Anticommuting sets for eight Pauli strings on three qubits

Each site has a spin ½ with Pauli matrices X, Y, Z, and a string is a product of these. Enclose the lowest eigenvalue E₀ of
  (a) H = X₁X₂ + 3Z₁X₂ + 3X₁Z₂ + 2X₁Z₃ − X₂X₃ − 3Y₂Y₃ + X₁Z₂X₃ + Z₁X₂Z₃
  (b) H = 2X₁X₂ + Z₁X₂ − 2X₁Z₂ + 4X₁Z₃ + 3X₂X₃ + 2Y₂Y₃ + X₁Z₂X₃ − Z₁X₂Z₃
  (c) H = −4X₁X₂ + 4Z₁X₂ + 3X₁Z₂ − X₁Z₃ − X₂X₃ − 4Y₂Y₃ − 2X₁Z₂X₃ − Z₁X₂Z₃

Bounds are rounded outwards (lower ones down, upper ones up). Percentages come from the rounded numbers as printed.

(a) Giving each term its own lowest eigenvalue, E₀ ≥ −15. These terms anticommute:
  X₁X₂ with Z₁X₂, X₁Z₂, Y₂Y₃, X₁Z₂X₃, Z₁X₂Z₃
  Z₁X₂ with X₁Z₃, Y₂Y₃
  X₁Z₂ with X₂X₃, Y₂Y₃
  X₁Z₃ with X₂X₃, Y₂Y₃, X₁Z₂X₃, Z₁X₂Z₃
  X₂X₃ with X₁Z₂X₃, Z₁X₂Z₃
  X₁Z₂X₃ with Z₁X₂Z₃
A sum Σ aP of mutually anticommuting strings squares to Σ a², so it is at least −√(Σ a²). Splitting the terms into such groups,
  X₁X₂ + 3X₁Z₂ ≥ −√(1 + 9) = −√10
  3Z₁X₂ + 2X₁Z₃ − 3Y₂Y₃ ≥ −√(9 + 4 + 9) = −√22
  −X₂X₃ + X₁Z₂X₃ + Z₁X₂Z₃ ≥ −√(1 + 1 + 1) = −√3
and E₀ ≥ −√3 − √10 − √22 ≥ −9.5848.

Putting a = ⟨P⟩ gives Σ⟨P⟩² ≤ 1 on any such set. These inequalities can be added with weights, even where the sets overlap. The weighted sets
  1 × {X₁Z₃, X₂X₃, X₁Z₂X₃, Z₁X₂Z₃}
  2 × {X₁X₂, X₁Z₂, Y₂Y₃}
  2 × {Z₁X₂, X₁Z₃, Y₂Y₃}
add up to 2⟨X₁X₂⟩² + 2⟨Z₁X₂⟩² + 2⟨X₁Z₂⟩² + 3⟨X₁Z₃⟩² + ⟨X₂X₃⟩² + 4⟨Y₂Y₃⟩² + ⟨X₁Z₂X₃⟩² + ⟨Z₁X₂Z₃⟩² ≤ 5. By Cauchy–Schwarz, with each squared coupling divided by its coefficient in that sum,
  ⟨H⟩² ≤ 5·(1/2 + 9/2 + 9/2 + 4/3 + 1 + 9/4 + 1 + 1) = 965/12,
so E₀ ≥ −8.9676.

For an upper bound, take the state (unnormalized, with Z = 1 on ↑):
  7|↑↑↑⟩ + |↑↑↓⟩ − 3|↑↓↑⟩ − 3|↑↓↓⟩ − 6|↓↑↑⟩ − 4|↓↑↓⟩ − 6|↓↓↑⟩ − 2|↓↓↓⟩ on sites 1, 2 and 3, with ⟨X₁X₂⟩ = −7/40, ⟨X₁Z₂⟩ = −7/8, ⟨X₁Z₃⟩ = −13/40, ⟨Z₁X₂⟩ = −17/20, ⟨X₂X₃⟩ = 3/20, ⟨Y₂Y₃⟩ = 3/8, ⟨X₁Z₂X₃⟩ = −29/40, ⟨Z₁X₂Z₃⟩ = −23/40
This gives ⟨H⟩ = −7/40 + 3·(−17/20) + 3·(−7/8) + 2·(−13/40) − 3/20 − 3·(3/8) − 29/40 − 23/40 = −8.575.

Hence −8.9676 ≤ E₀ ≤ −8.575, a gap of 4.6% of the trial energy's depth below the spectrum's mean (at 0). Numerically (uncertified) E₀ ≈ −8.5939, so the lower bound has 95% of the slack. In the numerical ground state the sets have Σ⟨P⟩² ≈ 0.99, 0.93, 0.98. Equality in the bound would need, among other things, ⟨X₂X₃⟩ ≈ 0.56, ⟨X₁X₂⟩ ≈ −0.28 and ⟨X₁Z₃⟩ ≈ −0.37, where that state has 0.14, −0.16 and −0.33.

(b) Term by term, E₀ ≥ −16. Grouping the terms,
  2X₁X₂ − 2X₁Z₂ + 2Y₂Y₃ ≥ −√(4 + 4 + 4) = −2√3
  3X₂X₃ + X₁Z₂X₃ + 4X₁Z₃ − Z₁X₂Z₃ ≥ −√(9 + 1 + 16 + 1) = −3√3
  Z₁X₂ ≥ −1
and E₀ ≥ −1 − 5√3 ≥ −9.6603.

The weighted sets
  3 × {X₁Z₃, X₂X₃, X₁Z₂X₃, Z₁X₂Z₃}
  2 × {X₁X₂, X₁Z₂, Y₂Y₃}
  1 × {Z₁X₂, X₁Z₃, Y₂Y₃}
add up to 2⟨X₁X₂⟩² + ⟨Z₁X₂⟩² + 2⟨X₁Z₂⟩² + 4⟨X₁Z₃⟩² + 3⟨X₂X₃⟩² + 3⟨Y₂Y₃⟩² + 3⟨X₁Z₂X₃⟩² + 3⟨Z₁X₂Z₃⟩² ≤ 6. By Cauchy–Schwarz,
  ⟨H⟩² ≤ 6·(4/2 + 1 + 4/2 + 16/4 + 9/3 + 4/3 + 1/3 + 1/3) = 84,
so E₀ ≥ −2√21 ≥ −9.1652.

For an upper bound, take the state:
  |↑↑↑⟩ + 5|↑↑↓⟩ − 3|↑↓↓⟩ − |↓↑↑⟩ + 6|↓↑↓⟩ − 4|↓↓↑⟩ on sites 1, 2 and 3, with ⟨X₁X₂⟩ = −1/2, ⟨X₁Z₂⟩ = 29/44, ⟨X₁Z₃⟩ = −31/44, ⟨Z₁X₂⟩ = −19/44, ⟨X₂X₃⟩ = −27/44, ⟨Y₂Y₃⟩ = −21/44, ⟨X₁Z₂X₃⟩ = −1/4, ⟨Z₁X₂Z₃⟩ = 1/4
This gives ⟨H⟩ = 2·(−1/2) − 19/44 − 2·(29/44) + 4·(−31/44) + 3·(−27/44) + 2·(−21/44) − 1/4 − 1/4 = −195/22 ≤ −8.8636.

Hence −9.1652 ≤ E₀ ≤ −8.8636, a gap of 3.4% of the trial energy's depth below the spectrum's mean (at 0). Numerically E₀ ≈ −8.8937, so the lower bound has 90% of the slack. In the ground state the sets have Σ⟨P⟩² ≈ 0.99, 0.96, 0.92. Equality in the bound would need, among other things, ⟨Z₁X₂⟩ ≈ −0.65, ⟨X₁X₂⟩ ≈ −0.65 and ⟨X₂X₃⟩ ≈ −0.65, where that state has −0.36, −0.53 and −0.59.

(c) Term by term, E₀ ≥ −20. Grouping the terms,
  −4X₁X₂ + 4Z₁X₂ − 4Y₂Y₃ ≥ −√(16 + 16 + 16) = −4√3
  3X₁Z₂ − X₂X₃ ≥ −√(9 + 1) = −√10
  −2X₁Z₂X₃ − X₁Z₃ − Z₁X₂Z₃ ≥ −√(4 + 1 + 1) = −√6
and E₀ ≥ −4√3 − √6 − √10 ≥ −12.5400.

The weighted sets
  2 × {X₁Z₃, X₂X₃, X₁Z₂X₃, Z₁X₂Z₃}
  4 × {X₁X₂, Z₁X₂, Y₂Y₃}
  3 × {X₁X₂, X₁Z₂, Y₂Y₃}
add up to 7⟨X₁X₂⟩² + 4⟨Z₁X₂⟩² + 3⟨X₁Z₂⟩² + 2⟨X₁Z₃⟩² + 2⟨X₂X₃⟩² + 7⟨Y₂Y₃⟩² + 2⟨X₁Z₂X₃⟩² + 2⟨Z₁X₂Z₃⟩² ≤ 9. By Cauchy–Schwarz,
  ⟨H⟩² ≤ 9·(16/7 + 16/4 + 9/3 + 1/2 + 1/2 + 16/7 + 4/2 + 1/2) = 1899/14,
so E₀ ≥ −11.6466.

For an upper bound, take the state:
  |↑↑↑⟩ − 4|↑↑↓⟩ − 4|↑↓↑⟩ + 3|↑↓↓⟩ − 3|↓↑↑⟩ + 3|↓↑↓⟩ − |↓↓↑⟩ + 2|↓↓↓⟩ on sites 1, 2 and 3, with ⟨X₁X₂⟩ = 24/65, ⟨X₁Z₂⟩ = ⟨Z₁X₂⟩ = −10/13, ⟨X₁Z₃⟩ = 14/65, ⟨X₂X₃⟩ = 4/13, ⟨Y₂Y₃⟩ = 32/65, ⟨X₁Z₂X₃⟩ = 4/5, ⟨Z₁X₂Z₃⟩ = 22/65
This gives ⟨H⟩ = −4·(24/65) + 4·(−10/13) + 3·(−10/13) − 14/65 − 4/13 − 4·(32/65) − 2·(4/5) − 22/65 = −734/65 ≤ −11.2923.

Hence −11.6466 ≤ E₀ ≤ −11.2923, a gap of 3.1% of the trial energy's depth below the spectrum's mean (at 0). Numerically E₀ ≈ −11.3058, so the lower bound has 96% of the slack. In the ground state the sets have Σ⟨P⟩² ≈ 0.89, 0.97, 0.97. Equality in the bound would need, among other things, ⟨X₁X₂⟩ ≈ 0.44, ⟨X₁Z₃⟩ ≈ 0.39 and ⟨X₂X₃⟩ ≈ 0.39, where that state has 0.38, 0.22 and 0.27.